Boundary terms in a cluster bound for the Hubbard model on the two-leg ladder at n = 3/4

Spin-½ electrons move on an infinite one-dimensional lattice with sites A and B in each cell. Each cell's bonds, with the far end's cell offset in brackets, are of two types:
  α (legs): A–A(1), B–B(1), with t = 1
  β (rungs): A–B, with t = 0.5
Each site has three bonds.

  H = −Σ_bonds t T_ij + Σ_sites U d_i,

with T_ij = Σ_σ (c†_iσ c_jσ + h.c.), n_i = n_i↑ + n_i↓ and d_i = n_i↑ n_i↓. Here U = 4. There are n = 3/4 electrons per site, or 3/2 per cell, and e is the ground-state energy per site.

Take the cluster A0 A1 B1 A2, with sites numbered 1 to 4 in that order. Sites are named by position, so B1 is site B of cell 1. Which equalities between the means of equivalent operators raise its lower bound on e most, starting from equal weights?

Bounds are rounded outwards (lower ones down, upper ones up). Gaps and percentages come from the printed numbers.

Averaging a ground state over the lattice's symmetries keeps its energy and gives equivalent terms equal means. All sites are equivalent. So if a cluster operator h has the same total coefficient, for each type of term, as one cell of H − μ Σ n_i, then 2e − 1.5μ = ⟨h⟩, which is at least the lowest level λ of h over all sectors of particle number and Sᶻ. Each bound has its own best μ, and a cluster's means refer to a mixture of the lowest states of h with the right density. The cluster has the bonds α 12 24, β 23. Equal weights give
  h = −(T_12 + T_24) − 0.5 T_23 + 2(d_1 + d_2 + d_3 + d_4) − μ[0.5(n_1 + n_2 + n_3 + n_4)],
and e ≥ −1.1961 at μ ≈ 0.19. The largest sector has 36 states. Some of the means that should agree are (uncertified)
  d_1 0.031, d_2 0.131, d_3 0.012;
  n_1 0.592, n_2 0.843, n_3 0.973.

Upper bounds come from trial states. Uncorrelated sites, filled at random so as to minimize just the on-site terms, have energy 0. A Hartree–Fock state in a tripled cell (local spins up to 0.23, hardly any net spin) gives e ≤ −0.6921. Matrix-product states of bond dimension 16, 40 and 100 give e ≤ −0.7853, −0.8234 and −0.8370. A gap is the distance from a lower bound to −0.8370, relative to the energy 0.8370 gained over the uncorrelated sites.

If operators F and G are equivalent in the lattice, a multiple of F − G may be added to h, and the best one forces ⟨F⟩ = ⟨G⟩. Below, operators are averaged over the permutations generated by (1 4). We write X_ij = Σ_σ (c†_iσ c_jσ + h.c.) n_i,−σ. For the five types of operator whose means disagree most, among simple ones on up to three orbitals, imposing just the most violated relation gives
  n_3 − n_1, with mean 0.381: e ≥ −1.1544;
  X_21 − X_12, with mean 0.268: e ≥ −1.1486;
  d_2 − d_3, with mean 0.119: e ≥ −1.1370;
  n_3 d_2 − n_2 d_3, with mean 0.114: e ≥ −1.1135;
  X_31 − X_13, with mean 0.096: e ≥ −1.1832.
Each step below makes such trials and keeps the best, reoptimizing all coefficients. An arrow is a translation, and ~ another symmetry.
step | F | G | their sites | ⟨F⟩, ⟨G⟩ before | both after | lower bound | its rise as a share of the starting gap
1 | n_3 d_2 | n_2 d_3 | B1 A1 ~ A1 B1 | 0.119, 0.005 | 0.058 | −1.1135 | 23%
2 | d_2 | d_1 | A1 → A0 | 0.074, 0.032 | 0.047 | −1.1002 | 3.7%
3 | n_3 | n_1 | B1 ~ A0 | 0.998, 0.658 | 0.760 | −1.0866 | 3.8%
4 | d_1 | d_3 | A0 ~ B1 | 0.062, 0.037 | 0.057 | −1.0757 | 3.0%
5 | X_12 | X_21 | A0 A1 ~ A1 A0 | 0.363, 0.336 | 0.349 | −1.0710 | 1.3%
6 | n_3 | n_2 | B1 ~ A1 | 0.761, 0.718 | 0.750 | −1.0687 | 0.6%
7 | n_1 d_3 | n_3 d_1 | A0 B1 ~ B1 A0 | 0.029, 0.023 | 0.026 | −1.0675 | 0.3%
8 | X_32 | X_23 | B1 A1 ~ A1 B1 | 0.215, 0.188 | 0.192 | −1.0660 | 0.4%
9 | X_31 | X_13 | B1 A0 ~ A0 B1 | 0.134, 0.113 | 0.122 | −1.0656 | 0.1%

At step 4 the largest mismatch, 0.067 between X_23 and X_32, would have gained 0.0040, against 0.0109 for the one kept. Steps 1, 5, 7, 8 and 9 bring in operators that h did not contain. Rounded to three decimals, the final certificate, at μ = 0.698, adds to h
  −0.301(n_3 d_2 − n_2 d_3) + 4.836(d_2 − d_1) + 0.151(n_3 − n_1) + 2.745(d_1 − d_3) + 0.627(X_12 − X_21) + 0.217(n_3 − n_2) + 0.864(n_1 d_3 − n_3 d_1) + 0.168(X_32 − X_23) + 0.081(X_31 − X_13).
With 0, 1, 2, … electrons the lowest levels are about 0.00, −1.98, −3.178, −3.178, −3.178, −2.96, −2.64, −1.12, 5.21. The proved minimum gives e ≥ [−3.1782 + 0.698 × 1.5]/2 = −1.0656.

Optimizing the weights of H's terms imposes 4 relations and gives −1.0724. Whole families add to that:
family | more relations | lower bound | share of that gap closed
+ X_ij | 3 | −1.0681 | 1.8%
+ n_i d_j | 3 | −1.0685 | 1.7%
+ the families on up to two orbitals together | 6 | −1.0656 | 2.9%
The single families' largest mismatches at the optimized weights are X_32 0.226 against X_23 0.191; n_1 d_2 0.013 against n_2 d_1 0.008.
The last row took 0.1 s from a warm start, and the nine chosen relations reach 100% of its gain over their starting point.

The gap 0.2286 of the best bound splits among the terms of H by the difference of their uncertified means:
term | coefficient per site | mean in the bound | in the best trial state | part of the gap
d_i | 4 | 0.0624 | 0.0557 | −0.027
T_ij on α bonds | −1 | 1.1518 | 0.9803 | 0.172
T_ij on β bonds | −0.25 | 0.6529 | 0.3178 | 0.084

Result: −1.0656 ≤ e ≤ −0.8370, a gap of 27%. The lower bound comes from step 9, as worked above. The best mean-field energy found, −0.6921, is too high by 0.1449 to 0.3735.